Boundary terms in a cluster bound for the site-dependent Hubbard model on a chain with triangles, pentagons and three sites per cell at n = 5/3

Spin-½ electrons move on an infinite one-dimensional lattice with sites A, B and C in each cell. Each cell's bonds, with the far end's cell offset in brackets, are of five types:
  α: A–B
  β: B–C
  γ: A–C(1)
  δ: B–C(1)
  ζ: C–A(1)
Coordination numbers are 3 for A and B, and 4 for C.

  H = −Σ_bonds t T_ij + Σ_sites U d_i,

with T_ij = Σ_σ (c†_iσ c_jσ + h.c.), n_i = n_i↑ + n_i↓ and d_i = n_i↑ n_i↓. Here t = 1; U = 8 on A; U = −2 on B and C. There are n = 5/3 electrons per site, or 5 per cell, and e is the ground-state energy per site.

Take the cluster A0 B0 C0 B1 C1 A2, with sites numbered 1 to 6 in that order. Sites are named by position, so B1 is site B of cell 1. Which equalities between the means of equivalent operators raise its lower bound on e most, starting from equal weights?

Bounds are rounded outwards (lower ones down, upper ones up), and a tiny safety margin can shift even round values. Gaps and percentages come from the printed numbers.

Averaging a ground state over the lattice's symmetries keeps its energy and gives equivalent terms equal means. So if a cluster operator h has the same total coefficient, for each type of term, as one cell of H − μ Σ n_i, then 3e − 5μ = ⟨h⟩, which is at least the lowest level λ of h over all sectors of particle number and Sᶻ. Each bound has its own best μ, and a cluster's means refer to a mixture of the lowest states of h with the right density. The cluster has the bonds α 12, β 23 45, γ 15, δ 25, ζ 56. Equal weights give
  h = −(T_12 + T_15 + T_25 + T_56) − 0.5(T_23 + T_45) + 4(d_1 + d_6) − (d_2 + d_3 + d_4 + d_5) − μ[0.5(n_1 + n_2 + n_3 + n_4 + n_5 + n_6)],
and e ≥ −1.51888 at μ ≈ 2.64. The largest sector has 400 states. Some of the means that should agree are (uncertified)
  d_2 0.978, d_4 0.999;
  d_3 1.000, d_5 0.923;
  n_2 1.978, n_4 1.999;
  n_3 2.000, n_5 1.920.

Upper bounds come from trial states. Uncorrelated sites, filled at random so as to minimize just the on-site terms, have energy −4/3. A Hartree–Fock state (local spins up to 0.49, a net spin of 0.17 per site) gives e ≤ −1.42550. Matrix-product states of bond dimension 16, 40 and 100 give e ≤ −1.42615, −1.42703 and −1.42713. A gap is the distance from a lower bound to −1.42713, relative to the energy −4/3 + 1.42713 ≈ 0.09380 gained over the uncorrelated sites.

If operators F and G are equivalent in the lattice, a multiple of F − G may be added to h, and the best one forces ⟨F⟩ = ⟨G⟩. We write X_ij = Σ_σ (c†_iσ c_jσ + h.c.) n_i,−σ. For the five types of operator whose means disagree most, among simple ones on up to three orbitals, imposing just the most violated relation gives
  n_2 d_3 − n_4 d_5, with mean 0.132: e ≥ −1.49116;
  n_2 n_3 − n_4 n_5, with mean 0.116: e ≥ −1.50647;
  n_3 − n_5, with mean 0.080: e ≥ −1.46132;
  d_3 − d_5, with mean 0.077: e ≥ −1.46161;
  d_2 d_3 − d_4 d_5, with mean 0.056: e ≥ −1.50687.
Each step below makes such trials and keeps the best, reoptimizing all coefficients. An arrow is a translation, and ~ another symmetry.
step | F | G | their sites | ⟨F⟩, ⟨G⟩ before | both after | lower bound | its rise as a share of the starting gap
1 | n_3 | n_5 | C0 → C1 | 2.000, 1.920 | 1.980 | −1.46132 | 63%
2 | n_5 d_4 | n_3 d_2 | C1 B1 → C0 B0 | 1.980, 1.916 | 1.958 | −1.43839 | 25%
3 | X_54 | X_32 | C1 B1 → C0 B0 | 0.029, 0.013 | 0.028 | −1.43699 | 1.5%
4 | d_1 | d_6 | A0 → A2 | 0.043, 0.022 | 0.032 | −1.43661 | 0.4%
5 | n_2 d_3 | n_4 d_5 | B0 C0 → B1 C1 | 1.957, 1.947 | 1.948 | −1.43561 | 1.1%

Steps 2, 3 and 5 bring in operators that h did not contain. Rounded to three decimals, the final certificate, at μ = 7.563, adds to h
  6.423(n_3 − n_5) + 2.591(n_5 d_4 − n_3 d_2) + 0.507(X_54 − X_32) + 0.327(d_1 − d_6) + 0.384(n_2 d_3 − n_4 d_5).
With 0, 1, 2, … electrons the lowest levels are about 0.00, −10.72, −22.25, −26.78, −31.50, −35.64, −39.22, −42.098, −42.121, −42.121, −42.122, −42.122, −41.38. The proved minimum gives e ≥ [−42.12182 + 7.563 × 5]/3 ≥ −1.43561.

Optimizing the weights of H's terms imposes 7 relations and gives −1.43547. Whole families, with S_i the spin at i, P_ij = c†_i↑ c†_i↓ c_j↓ c_j↑ + h.c. and Y_ij = Σ_σ (c†_iσ c_jσ + h.c.)(n_i,−σ − n_j,−σ)², add next to nothing to that. The trials were of n_i n_j, S_i·S_j, P_ij, X_ij, Y_ij, n_i d_j and d_i d_j, alone and in combination.

The gap 0.00834 of the best bound splits among the terms of H by the difference of their uncertified means:
term | coefficient per site | mean in the bound | in the best trial state | part of the gap
d_i on A | 8/3 | 0.03198 | 0.02651 | −0.0146
d_i on B | −2/3 | 0.99056 | 0.99206 | −0.0010
d_i on C | −2/3 | 0.97883 | 0.98191 | −0.0021
T_ij on α bonds | −1/3 | 0.19124 | 0.17317 | 0.0060
T_ij on β bonds | −1/3 | 0.02262 | 0.00475 | 0.0060
T_ij on γ bonds | −1/3 | 0.19843 | 0.18207 | 0.0055
T_ij on δ bonds | −1/3 | −0.01945 | −0.01447 | −0.0017
T_ij on ζ bonds | −1/3 | 0.23070 | 0.20005 | 0.0102

Result: −1.43547 ≤ e ≤ −1.42713, a gap of 8.9%. The lower bound comes from optimizing the weights of H's terms, by a separate certificate that is not shown. The best mean-field energy found, −1.42550, is too high by 0.00163 to 0.00997.